First hole band in a continuum model of alternately twisted trilayer MoS₂ at 4.5°, with a 20 meV bias

Take a moiré period of 4.0 nm and a mass of 0.55 mₑ, rounded so that a wave p = (h, j), in reciprocal vectors 60° apart, costs 228|p|² = 228(h² + hj + j²) meV. Summing over g = (1, 0), (−1, 1), (0, −1), and with illustrative couplings, one valley's holes see −42 Σ cos(g·r + 108°) + 10 in layer 1, −84 Σ cos(g·r − 108°) in layer 2 and −42 Σ cos(g·r + 108°) − 10 in layer 3. Tunnelling out of layer 2 multiplies by −18 Σ exp(iq·r), over q = (−1/3, −1/3), (2/3, −1/3), (−1/3, 2/3). Bloch vector k has p = k + G + K in layers 1 and 3 and k + G − K in layer 2, with K = (1/3, 1/3). G is any reciprocal vector. With bands E₁(k) ≤ E₂(k) ≤ …, bound the first one's width W and the gap Δ = min E₂ − max E₁, and test whether the band is topological.

Bounds not marked as approximate are rounded outwards (lower ones down, upper ones up), scaled squared distances up and margins down. Percentages and bounds on W and Δ come from the printed numbers.

The potential is at least −246.5 and the tunnelling at most 76.4 in norm, so H ≥ 228|p|² − 322.9. Using that on the waves beyond a cutoff, in the Schur complement, gives a lower matrix to set against Ritz's. At Γ and ±K, combine each wave with its turns by 120°, which takes (1, 0) to (−1, 1), and by 240°, weighted by 1, ωᵐ and ω²ᵐ, with ω = exp(2πi/3). H conserves this rotation index m, and the waves with |p|² ≤ 1/3 give these small matrices:

k | m | layer: diagonal entry | size of coupling | lowest level ≤ | with more waves
Γ | 0 | 1: 76 + 10 − 42 cos 108° ≈ 98.98; 2: 76 − 84 cos 108° ≈ 101.96; 3: 76 − 10 − 42 cos 108° ≈ 78.98 | 36, 36 | 43.0 | [38.4, 38.5]
Γ | 1 | 1: 76 + 10 − 42 cos 228° ≈ 114.10; 2: 76 − 84 cos 228° ≈ 132.21; 3: 76 − 10 − 42 cos 228° ≈ 94.10 | 18, 18 | 85.1 | [64.8, 64.9]
Γ | 2 | 1: 76 + 10 − 42 cos 348° ≈ 44.92; 2: 76 − 84 cos 348° ≈ −6.16; 3: 76 − 10 − 42 cos 348° ≈ 24.92 | 18, 18 | −18.6 | [−41.7, −41.6]
K | 0 | 1: 76 + 10 − 42 cos 108° ≈ 98.98; 2: 0; 3: 76 − 10 − 42 cos 108° ≈ 78.98 | 18√3, 18√3 | −18.2 | [−61.6, −61.5]
K | 1 | 1: 76 + 10 − 42 cos 348° ≈ 44.92; 3: 76 − 10 − 42 cos 348° ≈ 24.92 | 0 | 25.0 | [14.1, 14.2]
K | 2 | 1: 76 + 10 − 42 cos 228° ≈ 114.103; 3: 76 − 10 − 42 cos 228° ≈ 94.103 | 0 | 94.2 | [79.6, 79.7]
−K | 0 | 1: 10; 2: 76 − 84 cos 108° ≈ 101.96; 3: −10 | 18√3, 18√3 | −20.6 | [−31.5, −31.4]
−K | 1 | 2: 76 − 84 cos 348° ≈ −6.16 | – | −6.1 | [−39.7, −39.6]
−K | 2 | 2: 76 − 84 cos 228° ≈ 132.21 | – | 132.3 | [93.3, 93.4]

In the whole zone |k| ≤ 1/√3, and one lower matrix serves for all levels below 18 if the omitted waves lie higher:

waves | omitted waves at least | upper − lower for E₁ and E₂ at the corners
36 | 228(√(13/3) − 1/√3)² − 322.9 ≈ 193 | up to about 11
63 | 228(√(19/3) − 1/√3)² − 322.9 ≈ 535 | up to about 0.35
108 | 228(√(31/3) − 1/√3)² − 322.9 ≈ 1263 | up to about 0.0027

The rotations and a mirror with complex conjugation leave 1/6 of the zone, a triangle with corners Γ = (0, 0), K′ = (2/3, −1/3) and K = (1/3, 1/3) (K′ is equivalent to −K). Cut it into cells, and let μ ≤ E₁ be the lower matrix's least eigenvalue. For any point c, μ − 228|k − c|² is concave in k, so its least value at the corners bounds the whole cell. With rounded entries, four triangles give E₁ ≥ −68.6:

corners | μ there | c | 228 × squared distance to c | least difference
Γ, (1/3, −1/6), (1/6, 1/6) | −41.7, −44.4, −52.1 | (0.19, 0.07) | 12.4, 9.8, 1.8 | −54.2
(1/6, 1/6), (1/3, −1/6), K | −52.1, −44.4, −61.6 | (0.33, 0.16) | 5.9, 24.1, 7.0 | −68.6
(1/3, −1/6), (1/2, 0), K | −44.4, −52.2, −61.6 | (0.33, 0.16) | 24.1, 6.3, 7.0 | −68.6
(1/3, −1/6), K′, (1/2, 0) | −44.4, −39.7, −52.2 | (0.46, −0.06) | 9.4, 13.9, 1.8 | −54.0

From above, freeze each cell's lowest state at its centre. Its energy is convex in k, so the corners prove E₁ ≤ −26.8:

corners | frozen state's energy there
Γ, (1/3, −1/6), (1/6, 1/6) | −33.1, −38.0, −43.4
(1/6, 1/6), (1/3, −1/6), K | −50.8, −26.8, −52.5
(1/3, −1/6), (1/2, 0), K | −26.9, −50.9, −52.5
(1/3, −1/6), K′, (1/2, 0) | −37.8, −31.6, −44.0

E₂ is bounded from below like E₁, after adding to the lower matrix a large multiple of the projector on the centre's lowest state, which has rank one. Conversely, E₁ ≤ −61.503 at K, E₁ ≥ −39.620 at K′ and E₂ ≤ −31.481 at K′, so Δ ≤ 8.139 and W ≥ 21.883. The slack is the distance to that, as a share of it. Now bisect the worst cell repeatedly, each half keeping its parent's bound if that is better. Here the corner values and distances aren't rounded.

triangles, at most | min E₁ ≥ | max E₁ ≤ | min E₂ ≥ | W ≤ | slack | time
4 | −68.5 | −26.8 | −32.5 | 41.7 | 91% | 0.3 s
16 | −61.6 | −38.0 | −31.5 | 23.6 | 7.8% | 1.3 s
64 | −61.548 | −39.618 | −31.483 | 21.930 | 0.21% | 1.9 s

So 21.883 ≤ W ≤ 21.930 and 8.135 ≤ Δ ≤ 8.139 meV. The band is isolated, with Δ/W ≥ 0.37, and has m = 2, 0 and 1 at Γ, K and −K. Up to sign, their sum is the Chern number modulo 3, so that is a multiple of 3, perhaps zero.

As the phase varies from its 108°, these are the lowest state's m and the least margin by which it lies below the next:

phase | Γ | K | −K
10° | 0, by 99 | 0, by 110 | 0, by 68
40° | 0, by 81 | 0, by 103 | 0, by 52
70° | 0, by 4.9 | 0, by 83 | 0, by 32
100° | 2, by 56 | 0, by 75 | 1, by 2.4
130° | 2, by 59 | 0, by 74 | 1, by 10
160° | 2, by 46 | 0, by 71 | 0, by 13

So bands 1 and 2 touch at Γ and −K between 70 and 100°, and at −K between 130 and 160°.